The first gap of a non-separable three-dimensional optical lattice, without searching the zone

An atom in the infinite continuum has H = −(∂x² + 2∂y² + ∂z²) + V, of period 2π in each coordinate, with

V = −0.6 C₁ − 0.6 C₂ − 0.6 C₃ + 0.2 C₄ + 0.3 C₅ − 0.2 C₆ + 0.2 C₇
C₁ = cos x
C₂ = cos y
C₃ = cos z
C₄ = cos 2x
C₅ = cos x cos y
C₆ = cos y cos 2z
C₇ = cos x cos 2y cos z

All quantities are dimensionless, and Eₙ(k) is the nth Bloch level. Bound Δ = min E₂(k) − max E₁(k).

Bounds are rounded outwards (lower ones down, upper ones up). Percentages and bounds on Δ come from the printed numbers.

First compare with separable potentials. For factors in [−1, 1], a product falls short of 1 by at most the sum of their shortfalls, and is at most the mean of their squares. Both bounds are exact at the origin:

−1 + cos x + cos y ≤ C₅ ≤ 1/2 + (1/4) cos 2x + (1/4) cos 2y
−1 + cos y + cos 2z ≤ C₆ ≤ 1/2 + (1/4) cos 2y + (1/4) cos 4z
−2 + cos x + cos 2y + cos z ≤ C₇ ≤ 1/2 + (1/6) cos 2x + (1/6) cos 4y + (1/6) cos 2z
V ≥ V₋ = −0.8 − 0.1 cos x + 0.2 cos 2x − 0.3 cos y + 0.15 cos 2y − 0.4 cos z − 0.05 cos 4z
V ≤ V₊ = 0.45 − 0.6 cos x + (37/120) cos 2x − 0.8 cos y + 0.075 cos 2y + (1/30) cos 4y − 0.6 cos z − (1/6) cos 2z

Their bands are sums of one-dimensional bands, whose edges are periodic or antiperiodic levels. Leaving out the constants:

axis | V₋: band 1 starts above | V₋: band 2 starts above | V₊: band 1 ends below
x | −0.010 | 0.286 | −0.062
y | −0.023 | 0.636 | 0.071
z | −0.076 | 0.427 | −0.114

So E₁ ≤ 0.45 − 0.062 + 0.071 − 0.114 = 0.345 and, exciting along x, E₂ ≥ −0.8 + 0.286 − 0.023 − 0.076 = −0.613. These bounds overlap, so they don't decide whether there is a gap.

Next put walls at x, y, z = ±π. Every Bloch state is allowed by free (Neumann) walls, and every state within hard (Dirichlet) walls obeys any Bloch condition. So at all k, E₂ is at least the second free level N₂, and E₁ at most the first hard level D₁. The box's states separate by parity. Term by term V ≥ −(0.6×1 + 0.6×1 + 0.6×1 + 0.2×1 + 0.3×1 + 0.2×1 + 0.2×1) = −2.7, and subdividing the cell proves V ≥ v = −1.61.

The factor cosⁿ(x/2) vanishes on the walls, and has ⟨−∂x²⟩ = n²/(8n − 4) and ⟨cos hx⟩ = n!²/[(n − h)!(n + h)!]. The product with n = 1, 1 and 2 has kinetic energy 1/4 + 1/2 + 1/3, and ⟨C₁⟩ = 1/2, ⟨C₂⟩ = 1/2, ⟨C₃⟩ = 2/3, ⟨C₄⟩ = 0, ⟨C₅⟩ = 1/4, ⟨C₆⟩ = 1/12 and ⟨C₇⟩ = 0. So D₁ ≤ 0.142.

N₂ is the least of the second all-even free level and the other parities' lowest ones.

In large bases of sines and cosines, Ritz's method and a Schur complement, with V ≥ −1.61 on the omitted functions, give:

walls | first function | its energy | lowest level | second level
free | 1 | 0 | [−0.370, −0.369] | [0.895, 0.896]
free | sin(z/2) | 0.55 | [0.297, 0.298] | –
free | sin(y/2) | 0.8 | [0.415, 0.416] | –
free | sin(x/2) | 0.55 | [0.17712, 0.17713] | –
free | sin(y/2) sin(z/2) | 1.35 | [1.053, 1.054] | –
free | sin(x/2) sin(z/2) | 1.1 | [0.852, 0.853] | –
free | sin(x/2) sin(y/2) | 1.425 | [1.114, 1.115] | –
free | sin(x/2) sin(y/2) sin(z/2) | 1.975 | [1.746, 1.747] | –
hard | cos(x/2) cos(y/2) cos(z/2) | 0.175 | [0.10208, 0.10209] | –

So N₂ ≥ 0.17712, from the sin(x/2) level, D₁ ≤ 0.10209, and Δ ≥ 0.07503. Conversely, E₂ ≤ 0.17713 at k = (1/2, 0, 0) and E₁ ≥ 0.10208 at (1/2, 1/2, 1/2), so Δ ≤ 0.07505. Reflected in the walls, a box's states are Bloch states, and here the walls lose nothing within the precision. Smaller bases, with at least one function for each level, fall short of that upper bound on Δ as follows.

kinetic energy up to | free functions | N₂ ≥ | D₁ ≤ | Δ ≥ | relative shortfall | time
1 | 10 | −0.60 | 0.18 | −0.78 | 1139% | 34 ms
2.5 | 26 | 0.11 | 0.18 | −0.07 | 193% | 86 ms
5 | 59 | 0.1752 | 0.1071 | 0.0681 | 9.3% | 33 ms
10 | 138 | 0.17705 | 0.10259 | 0.07446 | 0.79% | 43 ms
20 | 343 | 0.17712 | 0.10209 | 0.07503 | 0.027% | 65 ms

Moving one pair of walls to 0 and 2π gives N₂ ≥ −0.279 and D₁ ≤ 0.477 for x; N₂ ≥ −0.074 and D₁ ≤ 0.547 for y; N₂ ≥ −0.302 and D₁ ≤ 0.716 for z. Each of these fails to separate the bands.